A random-field ferromagnet on the square lattice, repeating every 16 sites

The infinite square lattice consists of the integer points (x, y), with metric R² = x² + y². Spins σ = ±1 have H = −Σ J σσ′ − Σ η σ, with bonds on the pairs at R² = 1. The couplings have periods (4,0) and (0,4). Counting x from 0 along each row, the rows y = 0 to 3 of a cell are abcd, efgh, ijkl, mnop. Two letters name a bond, which may cross into the next cell. Unless listed, J = 1 and η = 0.

Sample 1: η = −1 on b, i, l, o; η = 1 on m; η = −2 on a, p; η = −3 on f, g; η = 3 on n; η = −4 on h; η = 4 on d.
Sample 2: η = −1 on e; η = −2 on d, i, o; η = 2 on l; η = −3 on b, g; η = 3 on a, k, p; η = 4 on j.
Sample 3: η = −2 on g, j, m; η = 3 on a, k; η = −4 on h.
Sample 4: η = 1 on g, i; η = −2 on f; η = −3 on k, p; η = 3 on j; η = −4 on c, d; η = 4 on b.

Bound each sample's ground-state energy per cell, E₀, over all configurations of the infinite lattice.

Per cell, E = −S + 2W, where S is the sum of the strengths |J| and |η|, and W is that sum over the broken (positive) terms. A path of bonds between opposite fields, written [a…b], must break a bond or an end's field. If such paths are weighted so that those through each term add to at most its strength, their total weight is at most W. Those tried here repeat no letter and have at most 6 terms.

Sample 1 has S = 58. Its shortest candidates have 3 terms ([ad], [am], [bn], [dh], [dp], [im], [mp], [no]), and the best weights give W ≥ 6. Breaking ad, bn, dh, dp, no, m in every cell (a single letter is a field) would pay for these, but gives [amn] no break. Allowing up to 4 terms (30 candidates) gives 8.
The certificate puts weight 1 on [ad], [bn], [dh], [dp], [mp], [no], [dcg], [ijn]. So E₀ ≥ −58 + 2·8 = −42.
Setting σ = +1 only on d breaks ad, cd, dh, dp, m, n, so W = 8 and E₀ = −42. The shortest paths proved 75% of W.

Sample 2 has S = 60. Its shortest candidates have 3 terms ([ab], [ad], [ae], [dp], [gk], [ij], [il], [ko], [op]), and the best weights give W ≥ 9. Breaking ab, ad, ae, dp, gk, ij, il, ko, op in every cell would pay for these, but gives [ami] no break. Allowing up to 4, 5 terms (31, 106 candidates) gives 12, 13.
The certificate puts weight 1 on [ae], [ab], [ad], [dp], [gk], [ij], [il], [ko], [bnj], [ghl], [gfj], [bcop], [onmp]. So E₀ ≥ −60 + 2·13 = −34.
Setting σ = +1 on the whole cell breaks b, d, e, g, i, o, so W = 13 and E₀ = −34. The shortest paths proved 69% of W. A ground state can break terms with spare strength only at zero density, and here these are am, bf, cd, cg, dh, ef, eh, ei, im, jk, kl, lp, j, k.

Sample 3 has S = 48. Its shortest candidates have 3 terms ([am], [gk], [jk]), and the best weights give W ≥ 3. Breaking am, gk, jk in every cell would pay for these, but gives [aeh] no break. Allowing up to 4 terms (7 candidates) gives 6.
The certificate puts weight 1 on [am], [gk], [jk], [aeh], [adh], [hlk]. So E₀ ≥ −48 + 2·6 = −36.
Setting σ = −1 on the whole cell breaks a, k, so W = 6 and E₀ = −36. The shortest paths proved 50% of W.

Sample 4 has S = 57. Its shortest candidates have 3 terms ([bc], [bf], [cg], [fg], [fj], [gk], [jk]), and the best weights give W ≥ 5. Breaking bc, bf, fj, jk, g in every cell would pay for these, but gives [bad] no break. Allowing up to 4, 5 terms (17, 74 candidates) gives 7, 9.
The certificate puts weight 1 on [bf], [bc], [cg], [fj], [jk], [bad], [ilp], [bnmp], [conj]. So E₀ ≥ −57 + 2·9 = −39.
Setting σ = −1 on the whole cell breaks b, g, i, j, so W = 9 and E₀ = −39. The shortest paths proved 56% of W. Strength is spare on ae, am, cd, dh, dp, ef, eh, ei, fg, gh, gk, hl, ij, im, kl, ko, op, c, d, k, p.

All this took 0.1 s, with the cell's paths already listed.